2 + 8 unequal charges on the sphere S² with the long-range repulsion −r

10 classical particles lie on the unit sphere in ℝ³: 2 of kind A with charge q = 1 and 8 of kind B with charge q = 2. A pair at chord distance r has the energy qq′ times −r. Enclose the lowest total energy E₀.

Bounds are rounded outwards (lower ones down, upper ones up). Gaps come from the printed bounds.

With t = x·y = 1 − r²/2, two unit charges have f(t) = −(2 − 2t)^(1/2). The zonal polynomials of S² are P₁ = t, P₂ = (3t² − 1)/2, P₃ = (5t³ − 3t)/2, P₄ = (35t⁴ − 30t² + 3)/8, … By the addition theorem, Σ_ij z_i z_j P_k(t_ij) ≥ 0 for any weights z.

First take z = q. Then any h = Σ c_k P_k ≤ f with c₁, c₂, … ≥ 0 gives E₀ ≥ [324c₀ − 34h(1)]/2, as Σq = 18 and Σq² = 34. That is the Delsarte–Yudin problem for M = 162/17 ≈ 9.529 equal particles. If their low multipoles vanished, a particle's partners would have Σ t^j = M⟨t^j⟩ − 1, with the uniform average ⟨t^j⟩, that is −1, 2.1765, −1, 0.9059, −1, … The best h of degree m touches f at the nodes t of their Gauss or Radau rule, with weights w, and proves 17 Σ w f. The table uses the unrounded t and w.
m | t (w) | f(t) | lower bound
1 | −0.117 (8.53) | −1.495 | −216.75
2 | −1 (2.02), 5/32 (6.51) | −2.000, −1.299 | −212.41
3 | −0.676 (3.72), 0.315 (4.81) | −1.831, −1.171 | −211.4870
4 | −1 (0.37), −0.609 (3.54), 0.329 (4.62) | −2.000, −1.794, −1.159 | −211.4505

A single h touches f at the same t for all pairs, whatever their charges. Instead give pairs of the kinds a and b their own h_ab = c_ab + Σ G_k[a, b] P_k ≤ f. If the matrices G_k are positive semidefinite, each multipole term T_k = ½ Σ_ij q_i q_j G_k[a_i, a_j] P_k(t_ij) is nonnegative, and E is a constant plus Σ_pairs qq′(f − h_ab) + Σ T_k. A certificate of degree 4, checked in interval arithmetic, is
h_AA = −1.34271 + 0.7848 P₁ + 0.1675 P₂ + 0.0614 P₃ + 0.0214 P₄
h_AB = −1.34443 + 0.7711 P₁ + 0.15 P₂ + 0.0446 P₃ + 0.01 P₄
h_BB = −1.34944 + 0.7577 P₁ + 0.1344 P₂ + 0.0324 P₃ + 0.0047 P₄
The G_k pass an exact positivity test, with determinants 4.8×10⁻⁵, 1.2×10⁻⁵, 2.0×10⁻⁷, 5.8×10⁻⁷. The constant is qq′c_ab for each pair, less ½q² Σ_k G_k[a, a] for each particle:
E₀ ≥ 1 × (−1.34271) + 32 × (−1.34443) + 112 × (−1.34944) − 1 × 1.0351 − 16 × 0.9292 = −211.40405.

Semidefinite programs give the best certificates. The middle columns are the dual optimum's nearest shell with at least 0.05 partners, as t (partners), and are uncertified.
degree | A around A | A around B | B around B | lower bound | seconds
1 | 0.0001 (1) | −0.064 (2) | −0.133 (7) | −216.73 | 0.1
2 | 0.335 (1) | 0.237 (1.48) | 0.13 (5.39) | −212.377 | 0.1
4 | 0.691 (0.61) | 0.479 (0.9) | 0.271 (4.1) | −211.40114 | 0.2
5 | 0.691 (0.61) | 0.479 (0.9) | 0.271 (4.1) | −211.40114 | 0.3
9 | −1 (0.98) | 0.49 (1) | 0.271 (3.98) | −211.398 | 0.5
16 | −1 (1) | 0.489 (1) | 0.272 (3.98) | −211.39699 | 0.7

The best of 800 numerical descents (point group D4d) has its nearest pairs in these ranges (up to four in a row).
pairs | t (partners) | energy of all such pairs
A around A | −1 (1) | −2.000000
A around B | 0.49 (1), −0.49 (1) | −43.777350
B around B | 0.3 to 0.24 (4), −0.52 (1), −0.78 (2) | −165.618539
So −211.39699 ≤ E₀ ≤ −211.39588. Relative to the correlation energy (the 18.06 saved over random positions), the gap is 0.30% with a single h of degree 4, and with matrices 30% at degree 1, 5.4% at 2, 0.029% at 4, 0.029% at 5, 0.012% at 9 and 0.0061% at 16.